A moment hierarchy for spins 1 on a polyhedron of 14 triangles and 9 quadrilaterals

All 18 sites have spin s = 1. H = Σ J Sᵢ·Sⱼ over 39 bonds:
J = 1 on the path 1–2–…–18, 1–3, 1–5, 1–6, 2–7, 2–8, 3–9, 4–9, 4–10, 5–11, 5–12, 6–12, 7–16, 7–17, 8–16, 9–15, 10–14, 10–15, 11–13, 12–17, 13–18, 14–18, 16–18
It has 3.9×10⁸ states and 6 site symmetries. Enclose its ground-state energy E₀.

Bounds are rounded outwards (lower ones down, upper ones up). Gaps and percentages come from the printed bounds.

Luttinger–Tisza. As a matrix, J + diag(μ) ⪰ 0 for μ = 2.72 on {1,2,3,13,14,18}, 2.33 on {4,6,8,11,15,17} and 3.07 on {5,7,9,10,12,16}. Then H + ½Σ μSᵢ² is a sum of squares, and E₀ ≥ −½Σ μ s(s+1) = −½(6×2.72×2 + 6×2.33×2 + 6×3.07×2) ≥ −48.720. With s² instead, unentangled states have ⟨H⟩ ≥ −24.360.

Or split H into solvable pieces and their symmetry images, and add up the minima. S(A) sums the spins on the sites A:
  0.5 S(4,11)·S(5,10) ≥ −0.5×2×(2 + 1) = −3; likewise S(6,17)·S(7,12) and S(8,15)·S(9,16)
  0.5 S₅·S(4,11,12) ≥ −0.5×1×(3 + 1) = −2 [6 images]
  0.5 S(1,2,3)² ≥ 0; likewise S(13,14,18)²
  0.5 S(1,5,6)² ≥ 0; likewise S(2,7,8)², S(3,4,9)², S(10,14,15)², S(11,12,13)² and S(16,17,18)²
Pairs in several pieces get their full J: 2×0.5 = 1 on 4–5, 4–10, 5–12 (and pairs equivalent by symmetry). Subtract the squares' s(s+1) terms, 12×2 = 24. So E₀ ≥ −3×3 − 6×2 − 24 = −45. Luttinger–Tisza's optimum would make 0.5 S(4,11)·S(5,10) ≈ −3.88, below its minimum.

From above, couple spins of sizes a and b to c (a ⊗ b → c), step by step. In a coupled state Sᵢ acts as gᵢS(A) (projection theorem), with g = 1 at first. Joining A to B adds the energy K times the product S(A)·S(B), where K = Σ J gᵢgⱼ over the bonds between them:
  Align S(1,12) to 2: g = 1/2.
  Align S(2,14,16) to 3: g = 1/3.
  Align S(3,8,15) to 3: g = 1/3.
  Align S(4,11) to 2: g = 1/2.
  Align S(5,13) to 2: g = 1/2.
  Align S(6,17) to 2: g = 1/2.
  Align S(7,18) to 2: g = 1/2.
  S(4,11) with S₁₀, 2 ⊗ 1 → 1: product (2 − 6 − 2)/2 = −3, K = 2×1×(1/2) = 1, energy −3; g scales by (6 − 3)/2 = 3/2 and −1/2.
  S(3,8,15) with S₉, 3 ⊗ 1 → 2: product (6 − 12 − 2)/2 = −4, K = 3×1×(1/3) = 1, energy −4; g scales by (12 − 4)/6 = 4/3 and −1/3.
  S(2,14,16) with S(3,8,9,15), 3 ⊗ 2 → 1: product (2 − 12 − 6)/2 = −8, K = 5×1×(1/3)×(4/9) = 20/27, energy −160/27; g scales by (12 − 8)/2 = 2 and −1.
  S(4,10,11) with S(5,13), 1 ⊗ 2 → 1: product (2 − 2 − 6)/2 = −3, K = 3×1×(1/2)×(3/4) = 1.125, energy −3.375; g scales by (2 − 3)/2 = −1/2 and 3/2.
  S(2,3,8,9,14,15,16) with S(7,18), 1 ⊗ 2 → 1: product (2 − 2 − 6)/2 = −3, K = 4×1×(1/2)×(2/3) + 1×(−4/9)×(1/2) = 10/9, energy −10/3; g scales by (2 − 3)/2 = −1/2 and 3/2.
  S(4,5,10,11,13) with S(6,17), 1 ⊗ 2 → 3: product (12 − 2 − 6)/2 = 2, K = 1×(1/2)×(3/4) = 0.375, energy 0.75; g scales by (2 + 2)/12 = 1/3 and 2/3.
  S(1,12) with S(2,3,7,8,9,14,15,16,18), 2 ⊗ 1 → 3: product (12 − 6 − 2)/2 = 2, K = 1×(−1/3)×(1/2) + 1×(2/9)×(1/2) = −1/18, energy −1/9; g scales by (6 + 2)/12 = 2/3 and 1/3.
  S(1,2,3,7,8,9,12,14,15,16,18) with S(4,5,6,10,11,13,17), 3 ⊗ 3 → 0: product (0 − 12 − 12)/2 = −12, K = 505/648, energy −505/54.
So E₀ ≤ −3 − 4 − 160/27 − 3.375 − 10/3 + 0.75 − 1/9 − 505/54 = −2041/72, with S = 0.

Matrix-product states of spin 0 keeping 10, 30, 100 and 300 multiplets (22 s) certify E₀ ≤ −30.325, −31.614, −31.980 and −32.027. From below, minimize ⟨H⟩ over moments that obey ⟨O†O⟩ ≥ 0 for O in a growing span of operators, and two commutator conditions that any ground state meets. Quadratics are Sᵢ·Sⱼ, Sᵢ×Sⱼ and the symmetric traceless tensors SᵢᵃSⱼᵇ (also with i = j). Gaps are relative to the best trial energy, −32.027:
  the identity and the 18 spins, which is Luttinger–Tisza with the best μ (30 moments, <0.1 s): E₀ ≥ −48.667, gap 52%
  + quadratics on the 39 bonds (500 moments, 0.3 s): E₀ ≥ −33.674, gap 5.1%
  + quadratics on 102 pairs within distance 2 (1796 moments, 5 s): E₀ ≥ −33.152, gap 3.5%
  + quadratics on all 153 pairs (2052 moments, 12 s): E₀ ≥ −33.035, gap 3.1%
  + ⟨[H, Sᵢ·Sⱼ×Sₖ]⟩ = 0 (2052 moments, 15 s): E₀ ≥ −32.986, gap 3.0%
  + ⟨[O†, [H, O]]⟩ ≥ 0 (2052 moments, 38 s): E₀ ≥ −32.823, gap 2.5%
So −1.8235 ≤ E₀/18 ≤ −1.7792. Entanglement gains at least −24.36 + 32.027 = 7.667, and the enclosure's width, 0.796, is 10% of that.

The quadratics gain 15.632 in reaching −33.035. That bound falls to −34.310 (8% of the gain lost) without Sᵢ·Sⱼ, falls to −39.837 (44% of the gain lost) without Sᵢ×Sⱼ and falls to −33.052 (under 1% of the gain lost) without the tensors.

Uncertified mean ⟨Sᵢ·Sⱼ⟩ in the last relaxation (trial state in brackets), for 54 of the 153 pairs:
  distance 1: −0.720 (−0.668) on 6 pairs like 1–2, −1.008 (−1.012) on 6 pairs like 1–5, −1.096 (−1.131) on 6 pairs like 1–6, −1.333 (−1.319) on 6 pairs like 4–5, 0.215 (0.365) on 6 pairs like 4–9, −1.229 (−1.227) on 6 pairs like 4–10, −0.598 (−0.695) on 3 pairs like 5–12
  distance 2: 0.698 (0.706) on 6 pairs like 1–4
  distance 3: −0.512 (−0.521) on 6 pairs like 1–10
  distance 4: 0.222 (0.176) on 3 pairs like 1–14
The pieces' gap of 41% arises as the trial state's unrounded correlations give 0.5 S(4,11)·S(5,10) ≈ −2.55 against −3, 0.5 S₅·S(4,11,12) ≈ −1.62 against −2, 0.5 S(1,2,3)² ≈ 1.00 against 0 and 0.5 S(1,5,6)² ≈ 1.2 against 0.

With ⟨H⟩ at most the trial energy, quadratics and commutators certify that in any ground state ⟨Sᵢ·Sⱼ⟩, averaged over the 6 pairs like 4–9, is in [−0.45, 0.664], which leaves its sign open. Likewise S(S+1) ≤ 5.2, so the total spin is at most 1.